Completing the square for HeH₃⁴⁺ as a fork

Nucleus 1 (charge 2) is at (0,0,0); nuclei 2,3 (charge 1) are at height z = 1.2, 1 from the z axis, at azimuths 0° and 180°; nucleus 4 (charge 1) is at (0,0,−2). They are held fixed. An electron in ℝ³, at distances r₁, …, r₄ from them, has H = −½Δ − 2/r₁ − 1/r₂ − 1/r₃ − 1/r₄ in atomic units. We bound its ground energy E from below by an inequality that holds point by point.

Bounds are rounded outwards (lower ones down, upper ones up), and the proved floor on W also leaves a small margin. Gaps, and the percentages of them closed, come from the printed numbers.

For any real vector field F, ‖∇ψ + Fψ‖² ≥ 0 shows that E is at least the infimum of W = V + ½div F − ½|F|², V being H's potential. With unit vectors uᵢ pointing away from the nuclei, div uᵢ = 2/rᵢ. So F = 2u₁ + u₂ + u₃ + u₄ cancels V exactly, but reaches |F| = 5 far away and proves only E ≥ −12.5.

The point group C₂v makes the sites within {2,3} equivalent. The distances are
site | to 1 | to 2 | to 3 | to 4
1 | 0 | 1.56 | 1.56 | 2
2 | 1.56 | 0 | 2 | 3.35
4 | 2 | 3.35 | 3.35 | 0

Keep those cusps but let F = Σ fᵢuᵢ weaken with tᵢ = rᵢ/(rᵢ + 2). Then V + ½div F = Σ [(fᵢ − Zᵢ)/rᵢ + ½uᵢ·∇fᵢ], Zᵢ being the charges. Tuning the coefficients, and then searching among round ones nearby, gives
f₁ = 2 + 0.1t₁ + 4.1t₁² + 5.3t₁(t₂+t₃) + 3.8t₁t₄,
f₂ = 1 − 3.8t₂ − 5.1t₂² + 2t₂t₁ − 0.1t₂t₃ + 0.6t₂t₄,
f₄ = 1 − 4.1t₄ − 5.3t₄² + 1.6t₄t₁ − 0.2t₄(t₂+t₃),
and the others by symmetry. Far away every t is 1, so Σ fᵢ = 20.6 + 2×(−5.4) + (−7.2) = 2.6 and W = −3.38. At some nearer points, in floating point, with W from the two rounded columns before it:
point | all tᵢ | all fᵢ | V + ½div F | ½F² | W
centroid | 0.05 0.43 0.43 0.51 | 2.32 −1.39 −1.39 −2.54 | −2.094 | 1.704 | −3.798
midway 1–2 | 0.28 0.28 0.45 0.57 | 4.04 −0.23 −1.33 −2.88 | −2.592 | 0.904 | −3.496
midway 2–3 | 0.38 0.33 0.33 0.62 | 4.82 −0.47 −0.47 −3.24 | −2.617 | 1.237 | −3.854
midway 1–4 | 0.33 0.55 0.55 0.33 | 4.84 −2.16 −2.16 −0.85 | −2.092 | 1.547 | −3.639
midway 2–4 | 0.24 0.46 0.52 0.46 | 3.94 −1.47 −2.01 −1.88 | −1.723 | 2.220 | −3.943
At a nucleus W stays finite, but can depend on the direction of approach: −3.87 ± 0.07 at 1, −3.45 ± 0.48 at 2 and −3.44 ± 0.41 at 4. The lowest value that a search finds is −3.950, at the distances 0.63, 1.4, 1.4, 2.4 from the nuclei. Points prove nothing between them, so interval arithmetic covers space, up to symmetry, with about 400000 boxes, and proves W ≥ −3.96 in all of them and beyond. Hence E ≥ −3.96.

W is concave in the coefficients, so tuning them is a convex problem. The proved floors below come from unrounded coefficients, tuned with a penalty on their size and a margin far away to spare boxes; the last column is the optimum without those, on sample points and uncertified. If ten million boxes give no proof, the penalty is raised, and the table counts only the last try. Gaps are measured from the top of −3.806 ≤ E ≤ −3.794, which 15 Sturmian shells give in 1.7 s.
terms in fᵢ | coefficients | E ≥ | gap/(−E) | boxes | time | optimum
tᵢ | 3 | −5.44 | 43% | 3000 | 0.6 s | −5.41
up to tᵢ² | 6 | −4.73 | 25% | 30000 | 0.4 s | −4.70
up to tᵢ⁴ | 12 | −4.1 | 8.1% | 2000000 | 2.0 s | −4.09
up to tᵢ², tᵢtⱼ | 13 | −3.894 | 2.6% | 4000000 | 7.7 s | −3.889
up to tᵢ³, tᵢtⱼ | 16 | −3.886 | 2.4% | 8000000 | 15 s | −3.883
up to tᵢ⁴, tᵢtⱼ, tᵢ²tⱼ, tᵢtⱼ² | 33 | −3.834 | 1.1% | 1000000 | 3.4 s | −3.811

From the optimum −4.70, two more powers of tᵢ close 67% of the gap, and the products tᵢtⱼ instead close 90%. Leaving out one product and its symmetric partners lowers the optimum −3.889 to −3.984 for t₁t₂ (1.56 apart), −3.957 for t₁t₄ (2 apart), −3.930 for t₂t₃ (2 apart) and −3.930 for t₂t₄ (3.35 apart).